Proving Temple's hypothesis for ¹A₁, ³B₂ and ¹B₂ in LiHe₂H⁶⁺ (T shape, R = 1.25 bohr)

Two electrons move in the continuum around fixed nuclei: He(1), He(2) and H are each a distance R from Li, with He(1) and He(2) opposite and H at right angles to them, where R = 1.25. In atomic units Ĥ = h₁ + h₂ + 1/r₁₂, with h = −∇²/2 − 3/r_Li − 2/r_He(1) − 2/r_He(2) − 1/r_H. Energies omit the nuclear repulsion, 3/1.25 + 2·6/1.25 + 2·2/1.7678 + 4/2.5 ≈ 15.863. The point group is C2v, with Li at (0, 0, −0.16), He(1) at (0, 1.25, −0.16), He(2) at (0, −1.25, −0.16) and H at (0, 0, 1.09). In each of the sectors ¹A₁ (totally symmetric), ³B₂ (transforming like y) and ¹B₂, the levels are E₀ ≤ E₁ ≤ …, with each multiplet counted once. How much repulsion must a bound on E₁ keep for Temple's inequality to bound E₀?

Bounds are rounded outwards (lower ones and ρ down, upper ones up). Gaps and widths come from the printed numbers, and the gaps are rounded up.

For a normalized ψ of K symmetrized correlated Gaussians, λ = ⟨Ĥ⟩ is an upper bound and r = (Ĥ − λ)ψ is the residual. If λ < ρ ≤ E₁, then (Ĥ − E₀)(Ĥ − ρ) ≥ 0, which gives Temple's E₀ ≥ λ − ‖r‖²/(ρ − λ). Even with half its kinetic energy, h is certified to stay above −14.3. So with T the electrons' kinetic energy and any s > 0, Ĥ + c ≥ (T + s)/2 for c = 28.6 + s/2. Dividing the product by Ĥ + c discounts the residual's short wavelengths, and gives the weighted bound E₀ ≥ λ − μ(ρ + c)/(ρ − λ) for a certified μ ≥ 2⟨r|(T + s)⁻¹|r⟩. Both norms are rounded up far enough to cover the rounding of λ.

The states of h below −1.43 are counted by the eigenvalues above 1 of its Birman–Schwinger kernel. Expanding that in 2024 Sturmians, with a bound on the rest, shows that eigenvalue number 32 is at most 0.988, so there are only 31: 13×a₁ + 8×b₂ + 7×b₁ + 3×a₂. Gaussian orbitals |i⟩ approximate those, and 2×a₁ + 2×b₂ + a₂ + b₁ more, marked °, allow for correlation. Bounds on their residuals prove h ≥ Σ eᵢ|i⟩⟨i| − 1.43(1 − P), where P projects on all 37. These are the main ones used below, with their radius about the centre of charge, their mean inverse distance from each kind of centre (which shows where they sit) and their e:

orbital | √⟨r²⟩ | ⟨1/r_Li⟩ | ⟨1/r_He(1)⟩ | ⟨1/r_H⟩ | e
1a₁ | 0.603 | 2.96 | 0.82 | 0.81 | −8.546
1b₂ | 1.27 | 0.94 | 1.29 | 0.62 | −5.827
2a₁ | 1.38 | 1.13 | 1.30 | 0.61 | −5.227
3a₁ | 1.22 | 0.99 | 0.68 | 1.35 | −4.689
4a₁ | 1.6 | 0.88 | 0.65 | 0.67 | −3.508
2b₂ | 1.7 | 0.68 | 0.68 | 0.70 | −3.175
3b₂ | 2.0 | 0.80 | 0.73 | 0.53 | −2.897
6a₁ | 2.4 | 0.64 | 0.49 | 0.63 | −2.570
7a₁ | 2.6 | 0.58 | 0.52 | 0.41 | −2.409
8a₁ | 2.3 | 0.52 | 0.54 | 0.54 | −2.140
6b₂ | 3.2 | 0.41 | 0.40 | 0.41 | −1.811
9b₂° | 2.3 | 0.81 | 0.69 | 0.61 | −0.849

Without repulsion a configuration has its bare energy, the sum of its e. A state with an electron outside P is only known to lie above −8.546 − 1.43 = −9.976, a ceiling on every bound from these orbitals. Bazley's projection restores part of the repulsion: by Cauchy–Schwarz, 1/r₁₂ is at least the operator that is (Q r₁₂ Q)⁻¹ on a set Q of configurations and 0 elsewhere, so that replacement lowers every level. A bound is set either by an eigenvalue of the matrix inside Q or by something left outside. Q starts from the lowest two configurations. Each later step adds the lowest one outside if that holds the bound down, and otherwise the one that gains most at that step. The first few give a certificate: with their bare energies D on a diagonal and a rounded matrix M ≥ Q r₁₂ Q, completing squares in D + M⁻¹ − x leaves as many negative ones as there are eigenvalues below x. That is done with the exact M⁻¹ and shown rounded, without terms under 0.0005, and rounding M and x can leave it a little below the table's row for the same configurations. The conclusions use each table's last row, and not these short certificates. Each table also shows how far below λ the two bounds on E₀ fall with that ρ, rounded up.

¹A₁ has 15·16/2 (a₁⊗a₁) + 10·11/2 (b₂⊗b₂) + 8·9/2 (b₁⊗b₁) + 4·5/2 (a₂⊗a₂) = 221 configurations. With K = 256 (100 s), λ = −15.3941407, ‖r‖² = 0.334, s = 5, c = 31.1 and μ = 3.96×10⁻⁶.

added to Q | its bare energy | ρ set by | ρ | ρ − λ | Temple gap | weighted gap
nothing |  | 1a₁ 2a₁ | −13.773 | 1.6211407 | 0.207 | 0.0000424
(1a₁)² | −8.546 − 8.546 = −17.092 | 1a₁ 2a₁ | −13.773 | 1.6211407 | 0.207 | 0.0000424
1a₁ 2a₁ | −8.546 − 5.227 = −13.773 | 1a₁ 3a₁ | −13.235 | 2.1591407 | 0.155 | 0.0000328
1a₁ 3a₁ | −8.546 − 4.689 = −13.235 | Q's matrix | −12.976 | 2.4181407 | 0.139 | 0.0000297
(1b₂)² | −5.827 − 5.827 = −11.654 | Q's matrix | −12.955 | 2.4391407 | 0.137 | 0.0000295
1a₁ 7a₁ | −8.546 − 2.409 = −10.955 | Q's matrix | −12.941 | 2.4531407 | 0.137 | 0.0000294
1a₁ 6a₁ | −8.546 − 2.570 = −11.116 | Q's matrix | −12.930 | 2.4641407 | 0.136 | 0.0000293
all 221 |  | Q's matrix | −12.863 | 2.5311407 | 0.132 | 0.0000286

Dropping the repulsion already gives ρ > λ. For the first three, with x = −12.978:

rows of M | rows of M⁻¹, to four decimals | diagonal of D + M⁻¹ − x
0.745  −0.243  −0.035 | 1.4275  0.2542  0.0484 | −2.6865
−0.243  1.372  −0.039 | 0.2542  0.7748  0.0316 | −0.0202
−0.035  −0.039  1.236 | 0.0484  0.0316  0.8114 | 0.5544

The quadratic form is about −2.687(v₁ − 0.095v₂ − 0.018v₃)² + 0.555(v₃ + 0.065v₂)² + 0.0015v₂². Outside Q nothing is below 1a₁ 4a₁ at −12.054, so E₁ ≥ −12.978, against the table's −12.976.

³B₂ has 15·10 (a₁⊗b₂) + 8·4 (b₁⊗a₂) = 182 configurations. With K = 256 (110 s), λ = −13.5623740, ‖r‖² = 0.300, s = 5, c = 31.1 and μ = 6.32×10⁻⁶.

added to Q | its bare energy | ρ set by | ρ | ρ − λ | Temple gap | weighted gap
nothing |  | 1a₁ 2b₂ | −11.721 | 1.8413740 | 0.163 | 0.0000666
1a₁ 1b₂ | −8.546 − 5.827 = −14.373 | 1a₁ 2b₂ | −11.721 | 1.8413740 | 0.163 | 0.0000666
1a₁ 2b₂ | −8.546 − 3.175 = −11.721 | 1a₁ 3b₂ | −11.443 | 2.1193740 | 0.142 | 0.0000587
1a₁ 3b₂ | −8.546 − 2.897 = −11.443 | Q's matrix | −11.143 | 2.4193740 | 0.124 | 0.0000522
1a₁ 6b₂ | −8.546 − 1.811 = −10.357 | Q's matrix | −11.128 | 2.4343740 | 0.124 | 0.0000519
1a₁ 9b₂° | −8.546 − 0.849 = −9.395 | Q's matrix | −11.114 | 2.4483740 | 0.123 | 0.0000516
1b₂ 8a₁ | −5.827 − 2.140 = −7.967 | Q's matrix | −11.112 | 2.4503740 | 0.123 | 0.0000516
all 182 |  | Q's matrix | −11.100 | 2.4623740 | 0.122 | 0.0000514

Dropping the repulsion already gives ρ > λ. For the first three, with x = −11.143:

rows of M | rows of M⁻¹, to four decimals | diagonal of D + M⁻¹ − x
1.398  −0.012  −0.272 | 0.7360  0.0081  0.1060 | −2.4940
−0.012  1.726  −0.049 | 0.0081  0.5799  0.0162 | 0.0019
−0.272  −0.049  1.892 | 0.1060  0.0162  0.5442 | 0.2442

The quadratic form is about −2.494(v₁ − 0.003v₂ − 0.043v₃)² + 0.249(v₃ + 0.066v₂)² + 0.0008v₂². Outside Q nothing is below 1b₂ 2a₁ at −11.054, so E₁ ≥ −11.143.

¹B₂ has 15·10 (a₁⊗b₂) + 8·4 (b₁⊗a₂) = 182 configurations. With K = 256 (110 s), λ = −13.3996978, ‖r‖² = 0.314, s = 5, c = 31.1 and μ = 7.11×10⁻⁶.

added to Q | its bare energy | ρ set by | ρ | ρ − λ | Temple gap | weighted gap
nothing |  | 1a₁ 2b₂ | −11.721 | 1.6786978 | 0.188 | 0.0000821
1a₁ 1b₂ | −8.546 − 5.827 = −14.373 | 1a₁ 2b₂ | −11.721 | 1.6786978 | 0.188 | 0.0000821
1a₁ 2b₂ | −8.546 − 3.175 = −11.721 | 1a₁ 3b₂ | −11.443 | 1.9566978 | 0.161 | 0.0000715
1a₁ 3b₂ | −8.546 − 2.897 = −11.443 | Q's matrix | −11.140 | 2.2596978 | 0.139 | 0.0000629
1a₁ 6b₂ | −8.546 − 1.811 = −10.357 | Q's matrix | −11.125 | 2.2746978 | 0.139 | 0.0000625
1a₁ 9b₂° | −8.546 − 0.849 = −9.395 | Q's matrix | −11.110 | 2.2896978 | 0.138 | 0.0000621
1b₂ 3a₁ | −5.827 − 4.689 = −10.516 | Q's matrix | −11.106 | 2.2936978 | 0.137 | 0.0000620
all 182 |  | Q's matrix | −11.093 | 2.3066978 | 0.137 | 0.0000617

Dropping the repulsion already gives ρ > λ. For the first three, with x = −11.141:

rows of M | rows of M⁻¹, to four decimals | diagonal of D + M⁻¹ − x
1.215  −0.021  −0.355 | 0.8725  0.0159  0.1682 | −2.3595
−0.021  1.719  −0.054 | 0.0159  0.5826  0.0201 | 0.0026
−0.355  −0.054  1.847 | 0.1682  0.0201  0.5743 | 0.2723

The quadratic form is about −2.360(v₁ − 0.007v₂ − 0.071v₃)² + 0.284(v₃ + 0.075v₂)² + 0.0011v₂². Outside Q nothing is below 1b₂ 2a₁ at −11.054, so E₁ ≥ −11.141, against the table's −11.140.

Below, E₀ is enclosed by λ and the smallest gap. Separate Ritz calculations bound E₁ from above. The width of E₀'s enclosure is given relative to the ionization energy (the ion's ground energy, from a separate trial function, less this level's upper bound: −8.537 + 15.394 = 6.857 for ¹A₁, −8.537 + 13.562 = 5.025 for ³B₂, −8.537 + 13.399 = 4.862 for ¹B₂).

sector | leading configurations of E₀ → E₁ (uncertified) | E₀ | width | E₁ | E₁ − E₀
¹A₁ | (1a₁)² (96%) → 1a₁ 2a₁ (92%) | [−15.3941693, −15.3941407] | 0.00042% | [−12.863, −12.742] | [2.531, 2.653]
³B₂ | 1a₁ 1b₂ (99%) → 1a₁ 2b₂ (97%) | [−13.5624254, −13.5623740] | 0.0010% | [−11.1, −11.070] | [2.462, 2.493]
¹B₂ | 1a₁ 1b₂ (98%) → 1a₁ 2b₂ (96%) | [−13.3997595, −13.3996978] | 0.0013% | [−11.093, −11.061] | [2.306, 2.339]

The second Ritz value of ψ's Gaussians, −10.969 in ³B₂ and −10.927 in ¹B₂, is above E₁ and would be a false ρ. The lowest triplet is ³B₂, as the same methods give ³A₁ ≥ −13.031, ³B₁ ≥ −11.989 and ³A₂ ≥ −10.991.